Choosing moments to bound the energy of the dianion of heptafulvene in the Hubbard model

The neutral parent is C₈H₈, with the SMILES C=C1C=CC=CC=C1. Its eight carbons, numbered in that order, have one π orbital each, and the eight bonds are 1–2–…–8 and 2–8. The Hamiltonian is H = −t Σ hᵢⱼ + U Σ nᵢ↑nᵢ↓, where hᵢⱼ = Σσ (c†ᵢσ cⱼσ + h.c.) hops along a bond. Here t = 1 and U = 8, so energies are in units of t.

E₀ is the lowest energy of this finite lattice model with 10 π electrons. Which of 11 families of constraints raise a lower bound on it most?

Bounds are rounded outwards (lower ones down, upper ones up), and in the table of candidates, shares between 1.5% and 2% are rounded down. Unless stated otherwise, gaps and percentages come from the printed numbers.

The Hückel levels are −2.091, −1.443, −1.247, −0.216, 0.445, 0.776, 1.802 and 1.974, so 10 free electrons close a shell below a gap of 0.331, at a total of −9.10. With the interaction, the best determinant found, with Sᶻ = 1, gives E₀ ≤ 12.078, and a Lanczos vector of spin 0 over 3136 determinants gives E₀ ≤ 10.883. Their difference, 1.195, serves as the correlation energy.

A ground state makes the matrix ⟨A†B⟩ positive semidefinite for A, B in any list of operators, and has ⟨A†(Σnᵢ − 10)⟩ = 0, so the least ⟨H⟩ under these conditions is a lower bound. The first list has 1, cᵢσ, nᵢ, nᵢ↑nᵢ↓, cᵢ↑cᵢ↓, the spins Sᵢ and their adjoints. Averaging over spin rotations and the symmetry (3↔8, 4↔7, 5↔6) leaves 119 unknown moments, and the bound is 6.896. No state has the optimal moments found. They make atom 2 empty, single and double with probabilities p₀ = 0.000, p₁ = 1.000 and p₂ = 0.000, for which Cauchy–Schwarz limits √(⟨h₁₂⟩² + ⟨h₂₃⟩² + ⟨h₂₈⟩²) to √(8p₁)(√p₀ + √p₂) = 0.00, yet they have √(1.516² + 0.899² + 0.899²) = 1.98.

At atom 2 the equations of motion are
  [c₂↑, H] = −c₁↑ − c₃↑ − c₈↑ + 8n₂↓c₂↑,
  [n₂↓c₂↑, H] = 8n₂↓c₂↑ − (n₂↓c₁↑ − S⁻₂c₁↓ + c†₁↓c₂↑c₂↓) − (n₂↓c₃↑ − S⁻₂c₃↓ + c†₃↓c₂↑c₂↓) − (n₂↓c₈↑ − S⁻₂c₈↓ + c†₈↓c₂↑c₂↓).
They suggest some of these 11 candidates, each taken together with adjoints, spin-rotated images and i ↔ j:
- Hubbard operators: nᵢ↓cᵢ↑ on the 8 atoms
- bond hops: c†ᵢσ cⱼσ′ on the 8 bonds
- bond pairs: cᵢσ cⱼσ′ on the 8 bonds
- spin-dressed electrons: Sᶻᵢcⱼ↑ + S⁻ᵢcⱼ↓ on the 8 bonds
- charge-dressed electrons: nᵢcⱼ↑ on the 8 bonds
- pair-dressed holes: c†ⱼ↓cᵢ↑cᵢ↓ on the 8 bonds
- spin-dressed Hubbard operators: Sᶻᵢ(nⱼ↓ − ½)cⱼ↑ + S⁻ᵢ(nⱼ↑ − ½)cⱼ↓ on the 8 bonds
- distant spin dressings: Sᶻᵢcₖ↑ + S⁻ᵢcₖ↓ on the 9 pairs i, k two bonds apart
- distant pair dressings: c†ₖ↓cᵢ↑cᵢ↓ on the 9 pairs i, k two bonds apart
- two-site density matrices: ρ ⪰ 0 on the 8 bonds
- stationarity conditions: ⟨[H, A†B]⟩ = 0, true of any eigenstate, for A and B of the form cᵢ↑ or nᵢ↓cᵢ↑

Each round tries every candidate left. The table gives the share of the remaining gap that it closes, and the best is kept. A row ends when its family is kept. We stop after six rounds. Figures for sets whose bounds aren't printed use unrounded values.

candidate | round 1 | round 2 | round 3 | round 4 | round 5 | round 6
Hubbard operators | 59%
bond hops | 57% | 16% | 0.1% | 10% | 1.7% | 5%
bond pairs | 18% | 0% | 0% | 0% | 0% | 0%
spin-dressed electrons | 0% | 59%
charge-dressed electrons | 7% | 35% | 10% | 20%
pair-dressed holes | 41% | 6% | 3% | 3% | 2% | 4%
spin-dressed Hubbard operators | 0% | 33% | 24%
distant spin dressings | 0% | 24% | 17% | 14% | 16%
distant pair dressings | 4% | 4% | 5% | 7% | 5% | 5%
two-site density matrices | 47% | 39% | 1.6% | 18% | 4% | 4%
stationarity conditions | 0% | 3% | 0.4% | 1% | 0.5% | 0.3%

round | added | moments | largest block | seconds for the kept set | E₀ ≥ | gap/correlation energy
1 | Hubbard operators | 164 | 10 | 0.1 | 9.244 | 137%
2 | spin-dressed electrons | 315 | 19 | 0.2 | 10.208 | 56%
3 | spin-dressed Hubbard operators | 524 | 28 | 0.4 | 10.370 | 43%
4 | charge-dressed electrons | 840 | 37 | 1.6 | 10.473 | 34%
5 | distant spin dressings | 1294 | 46 | 4.2 | 10.537 | 29%
6 | distant pair dressings | 1822 | 55 | 8.0 | 10.555 | 27%

The spin-dressed electrons work together with the Hubbard operators: they raise the bound by under 0.001 in round 1, but by 0.964 in round 2. Once the Hubbard operators are in, the gain from bond hops falls from 2.280 to 0.266. Leaving one family out of the final set multiplies its gap by 6.7 (Hubbard operators), 1.96 (spin-dressed electrons), 1.35 (spin-dressed Hubbard operators), 1.23 (charge-dressed electrons), 1.19 (distant spin dressings) and 1.05 (distant pair dressings).

Here are some uncertified moments of the optima found, beside the symmetry-averaged trial state's. Spin correlations are left out where the energy needn't fix them yet.

moment | round 1 | round 2 | round 6 | trial state
⟨n₁⟩ | 1.127 | 1.151 | 1.158 | 1.118
⟨n₂⟩ | 1.304 | 1.283 | 1.279 | 1.230
⟨n₃⟩ | 1.241 | 1.258 | 1.270 | 1.320
⟨n₄⟩ | 1.282 | 1.263 | 1.256 | 1.245
⟨n₅⟩ | 1.262 | 1.261 | 1.256 | 1.261
⟨n₁↑n₁↓⟩ | 0.135 | 0.159 | 0.167 | 0.130
⟨n₂↑n₂↓⟩ | 0.312 | 0.308 | 0.310 | 0.266
⟨n₃↑n₃↓⟩ | 0.251 | 0.273 | 0.285 | 0.333
⟨n₄↑n₄↓⟩ | 0.289 | 0.281 | 0.276 | 0.269
⟨n₅↑n₅↓⟩ | 0.271 | 0.278 | 0.276 | 0.279
⟨h₁₂⟩ | 0.944 | 0.821 | 0.839 | 0.827
⟨h₂₃⟩ | 0.784 | 0.802 | 0.790 | 0.742
⟨h₃₄⟩ | 0.998 | 0.882 | 0.839 | 0.792
⟨h₄₅⟩ | 0.915 | 0.882 | 0.853 | 0.934
⟨h₅₆⟩ | 0.962 | 0.869 | 0.845 | 0.627
⟨S₁·S₂⟩ | – | −0.222 | −0.253 | −0.338
⟨S₂·S₃⟩ | – | −0.158 | −0.126 | −0.130
⟨S₃·S₄⟩ | – | −0.219 | −0.185 | −0.133
⟨S₄·S₅⟩ | – | −0.222 | −0.203 | −0.299

The mean occupations per one-electron orbital, each rounded on its own, are:

level | round 1 | round 2 | round 6 | trial state
−2.091 | 1.999 | 1.903 | 1.839 | 1.824
−1.443 | 1.999 | 1.857 | 1.839 | 1.784
−1.247 | 2.000 | 1.859 | 1.855 | 1.801
−0.216 | 1.370 | 1.585 | 1.658 | 1.608
0.445 | 1.018 | 1.284 | 1.293 | 1.670
0.776 | 0.850 | 0.838 | 0.820 | 0.564
1.802 | 0.391 | 0.336 | 0.343 | 0.377
1.974 | 0.374 | 0.338 | 0.352 | 0.371

With the multipliers checked in interval arithmetic, the families kept give 10.555 ≤ E₀ ≤ 10.883. For other values of U, here is the bracket with the first list and Hubbard operators, and the share of it that one more family closes.

U | 1 | 2 | 4 | 16
E₀ ≤ | −6.050 | −3.239 | 1.848 | 27.559
E₀ ≥ | −6.272 | −3.776 | 0.795 | 25.547
bond hops | 0.1% | 4% | 12% | 16%
bond pairs | 0% | 0% | 0% | 0%
spin-dressed electrons | 60% | 55% | 55% | 61%
charge-dressed electrons | 23% | 20% | 27% | 42%
pair-dressed holes | 6% | 5% | 6% | 3%
spin-dressed Hubbard operators | 11% | 12% | 22% | 44%
distant spin dressings | 46% | 31% | 24% | 17%
distant pair dressings | 13% | 8% | 7% | 2%
two-site density matrices | 2% | 7% | 18% | 57%
stationarity conditions | 1% | 2% | 3% | 2%